Quantum Max Cut on a graph with 6 vertices and 8 edges, with weights

On 6 qubits, hᵢⱼ = (1 − SWAPᵢⱼ)/2 projects on a singlet. Bound the top eigenvalue λ of Σ w hᵢⱼ over the 8 edges:
w = 3 on 5–6
w = 2 on 2–6, 4–5
w = 1 on 1–2, 2–3, 2–5, 3–4, 3–6

Bounds are rounded outwards (lower ones down, upper ones up). Percentages come from the printed bounds, and the share of λ that the matching achieves is rounded down.

Any state's score bounds λ from below. A maximum cut, {1,4,6} | {2,3,5}, misses 2–3, 2–5, and scores 10/2 as a product state. Singlets on the matching 1–2, 3–4, 5–6 leave 1/4 on the other edges, and score 5 + 7/4 = 6.75.

From above, a star of d edges has Σh ≤ (d+1)/2, so the positive parts of 2⟨h⟩ − 1 form a fractional matching. Its dual, yᵢ + yⱼ ≥ w with y = 2 on {5} and 1 on {2,3,6} (0 elsewhere), gives λ ≤ (12 + 5)/2 = 8.5.

Squares of Hermitian operators are nonnegative, and expand by h² = h and {hᵢⱼ, hᵢₖ} = (hᵢⱼ + hᵢₖ − hⱼₖ)/2.
  (4 − 3h₁₂ − 2h₂₃ − h₂₆)² = 16 − 10.5h₁₂ − 8h₂₃ − 4.5h₂₆ − 3h₁₃ − 1.5h₁₆ − h₃₆, weight 80
  (8 − 6h₃₄ − 5h₄₅)² = 64 − 45h₃₄ − 40h₄₅ − 15h₃₅, weight 19
  (10 − 6h₄₅ − 7h₅₆)² = 100 − 63h₄₅ − 70h₅₆ − 21h₄₆, weight 15
  (6 − 3(h₂₆ + h₃₆) − 4h₅₆)² = 36 − 16.5(h₂₆ + h₃₆) − 20h₅₆ − 4.5h₂₃ − 6(h₂₅ + h₃₅), weight 47
  (3 − 2(h₂₅ + h₂₆ + h₅₆))² = 9 − 6(h₂₅ + h₂₆ + h₅₆), weight 95
The weighted sum is ≥ 0, with constant 80×16 + 19×64 + 15×100 + 47×36 + 95×9 = 6543. Dropping non-edges, each coefficient of −h should reach 853w:
  1–2: 80×10.5 = 840, short by 13
  2–3: 80×8 + 47×4.5 = 851.5, short by 1.5
  2–5: 47×6 + 95×6 = 852, short by 1
  2–6: 80×4.5 + 47×16.5 + 95×6 = 1705.5, short by 0.5
  3–4: 19×45 = 855
  3–6: 80×1 + 47×16.5 = 855.5
  4–5: 19×40 + 15×63 = 1705, short by 1
  5–6: 15×70 + 47×20 + 95×6 = 2560
Since h ≤ 1, λ ≤ (6543 + 17)/853 < 7.6906.

Diagonalization certifies 7.37626 ≤ λ ≤ 7.37627. Measured from the lower end, the stars are 15% off and these squares 4.3%. At level k of a hierarchy, a semidefinite program finds the best sum of squares of degree-k polynomials in Paulis or swaps:
  Pauli level 1 (15 moments): λ ≤ 9.4355, 28% off
  swap level 1 (60 moments): λ ≤ 7.3837, 0.10% off
  Pauli level 2 (60 moments): λ ≤ 7.37627, <0.001% off
  swap level 2 (75 moments, 0.2 s): λ ≤ 7.37627, <0.001% off

Uncertified ⟨h⟩ at swap level 1 (in brackets, the top eigenstate): 0.95 (0.98) on 1–2, 0.30 (0.29) on 2–3, 0.21 (0.22) on 2–5, 0.36 (0.33) on 2–6, 0.85 (0.84) on 3–4, 0.60 (0.62) on 3–6, 0.62 (0.62) on 4–5, 0.84 (0.84) on 5–6. The relaxation puts 4.031 on the 10 pairs within {2…6}, where a total spin ≥ 1/2 allows (5 − 1)(5 + 3)/8 = 4. That constraint alone gives 7.3782, closing 74% of the gap.

Total spin 3 scores 0. For each lower total spin S, the top eigenvalue, and its bound from swap level 1 with ⟨hS²⟩ = S(S+1)⟨h⟩ imposed:
  S = 2, irrep [5,1], dimension 6 − 1 = 5: 4.758; bound 4.758
  S = 1, irrep [4,2], dimension 15 − 6 = 9: 6.563; bound 6.586
  S = 0, irrep [3,3], dimension 20 − 15 = 5: 7.376; bound 7.377
Only S = 0 has a bound reaching λ.

By the printed squares alone, the matching achieves 6.75/7.6906 ≥ 87.7% of λ.